Replacing the long-range repulsion in a C₁₂H₁₂ hydrocarbon with one hexagon by a short-range lower bound

The molecule is C₁₂H₁₂, with the SMILES C=CC1=CC=C(C=C)C(=C)C1=C. Its 12 carbons, numbered in that order, have one π orbital each, and the 12 bonds are 1–2–…–8, 9–10, 11–12, 3–11, 6–9 and 9–11. The Hamiltonian is H = −Σ tᵢⱼhᵢⱼ + U Σ nᵢ↑nᵢ↓ + Σ Vᵢⱼ(nᵢ − 1)(nⱼ − 1), where hᵢⱼ = Σσ (c†ᵢσ cⱼσ + h.c.) hops along a bond. The hopping tᵢⱼ is 2.2 eV on 2–3, 3–11, 4–5, 6–7, 6–9 and 9–11, and 2.6 eV on the other bonds, with U = 11.13 eV. The geometry is idealized as flat, with bonds of 1.4 Å, regular rings, radial bonds from the rings and 120° angles in the chains; 1–2–3–11 and 9–6–7–8 are trans. The last sum has each pair of atoms once. At r Å apart, Vᵢⱼ is the Mataga–Nishimoto form U/(1 + Ur/14.4) rounded to 0.01 eV, which at the shortest distances gives 5.35 eV at 1.40 Å, 3.87 eV at 2.425 Å and 3.52 eV at 2.80 Å.

E₀ is the lowest energy of this finite Pariser–Parr–Pople model with 12 π electrons. How much of the repulsion can a short-range model keep, while staying below it as an operator?

Bounds are rounded outwards (lower ones down, upper ones up), and the uniform repulsion W is rounded down. Errors come from the printed numbers.

Up to one-body terms the repulsion is ½Σᵢⱼ Vᵢⱼnᵢnⱼ, with Vᵢᵢ = U. Its rows for inequivalent atoms are:
atom 1: 11.13, 5.35, 3.87, 3.52, 2.62, 2.27, 1.87, 1.74, 2.34, 1.95, 2.88, 2.62
atom 2: 5.35, 11.13, 5.35, 3.87, 2.88, 2.62, 2.09, 1.87, 2.88, 2.34, 3.87, 3.52
atom 3: 3.87, 5.35, 11.13, 5.35, 3.87, 3.52, 2.62, 2.27, 3.87, 2.88, 5.35, 3.87
atom 4: 3.52, 3.87, 5.35, 11.13, 5.35, 3.87, 2.88, 2.62, 3.52, 2.62, 3.87, 2.88
atom 9: 2.34, 2.88, 3.87, 3.52, 3.87, 5.35, 3.87, 2.88, 11.13, 5.35, 5.35, 3.87
atom 10: 1.95, 2.34, 2.88, 2.62, 2.88, 3.87, 3.52, 2.62, 5.35, 11.13, 3.87, 3.52

Put xᵢ = nᵢ − 1, so that Σxᵢ = 0; all eigenvalues below are on such neutral vectors. If V − W is positive semidefinite on them, dropping ½x·(V − W)x can only lower the energy. This is Onsager's argument, and it leaves the repulsion W and a one-body potential. The simpler model's ground state, tried in the full H, also gives an upper bound. A uniform on-site W can be as large as V's least eigenvalue, 4.437 eV, whose charge pattern is (0.07, −0.18, 0.41, −0.28, 0.28, −0.41, 0.18, −0.07, 0.44, −0.15, −0.44, 0.15). With W = 4.43 eV, the dropped term's mean in H's numerical ground state is spread over V's eigenvectors as follows.

eigenvalue v | ⟨x²⟩ along it | ½(v − 4.43)⟨x²⟩
4.437 | 0.5716 | 0.002
4.795 | 0.5031 | 0.092
5.028 | 0.5128 | 0.153
5.515 | 0.4392 | 0.238
5.823 | 0.4767 | 0.332
6.729 | 0.4118 | 0.473
6.771 | 0.2394 | 0.280
8.146 | 0.1310 | 0.243
9.700 | 0.1261 | 0.332
11.937 | 0.0701 | 0.263
15.313 | 0.0461 | 0.251

A small semidefinite program then chooses, for each of three ranges, a W that is positive semidefinite on neutral vectors and makes that mean nearly least, and V − W ⪰ 0 is checked exactly after rounding. The table has one entry of each symmetry class where some W isn't 0.

atom or pair | V | W on-site | W up to one bond | W up to two bonds
1 | 11.13 | 6.54 | 7.52 | 7.32
2 | 11.13 | 3.88 | 6.65 | 6.45
3 | 11.13 | 4.39 | 5.99 | 6.97
4 | 11.13 | 4.52 | 6.51 | 6.58
9 | 11.13 | 3.81 | 5.83 | 6.33
10 | 11.13 | 6.15 | 6.51 | 6.60
1–2 | 5.35 | 0 | 1.52 | 1.32
2–3 | 5.35 | 0 | 0.86 | 1.48
3–4 | 5.35 | 0 | 0.79 | 1.12
3–11 | 5.35 | 0 | 0.80 | 1.32
4–5 | 5.35 | 0 | 1.29 | 1.22
9–10 | 5.35 | 0 | 0.71 | 0.94
9–11 | 5.35 | 0 | 0.77 | 0.88
1–3 | 3.87 | 0 | 0 | 0.48
2–4 | 3.87 | 0 | 0 | 0.06
2–11 | 3.87 | 0 | 0 | 0.20
3–5 | 3.87 | 0 | 0 | 0.13
3–9 | 3.87 | 0 | 0 | 0.19
3–12 | 3.87 | 0 | 0 | 0.51
4–11 | 3.87 | 0 | 0 | 0.13
9–12 | 3.87 | 0 | 0 | 0.01

Each interacting model's energy is certified by Barta's inequality in Lieb's cone of spin-reflection-positive states, in about 12 s. The best determinant found, which breaks spin symmetry with |n↑ − n↓| up to 0.67, gives −19.543 eV, which is 2.883 eV above the last row's upper bound. Errors are measured from that bound, as shares of this correlation energy.

W | largest eigenvalue of V − W | dropped term's mean in H's state | Σ⟨nᵢ↑nᵢ↓⟩ in the simpler model | E₀ ≥ | E₀ ≤ | lower bound's error
none (Hartree) | 15.31 | 10.475 | 3.00 | −36.654 | −18.445 | 494%
uniform on-site | 10.88 | 2.659 | 2.08 | −25.433 | −22.020 | 104%
on-site | 10.52 | 2.042 | 1.98 | −24.716 | −22.135 | 79%
up to one bond | 6.91 | 0.723 | 1.85 | −23.195 | −22.376 | 27%
up to two bonds | 6.15 | 0.566 | 1.83 | −23.026 | −22.390 | 21%
all of V | 0.00 | 0.000 | 1.76 | −22.427 | −22.426 | –

Cutting V off in the fluctuations x, while keeping the one-body potential, isn't safe. Taking U alone or U and the bonds' Vᵢⱼ as W leaves least eigenvalues of −6.69 and −8.20 eV in V − W, and gives energies of about −15.406 and −22.817 eV, the first of which is above E₀.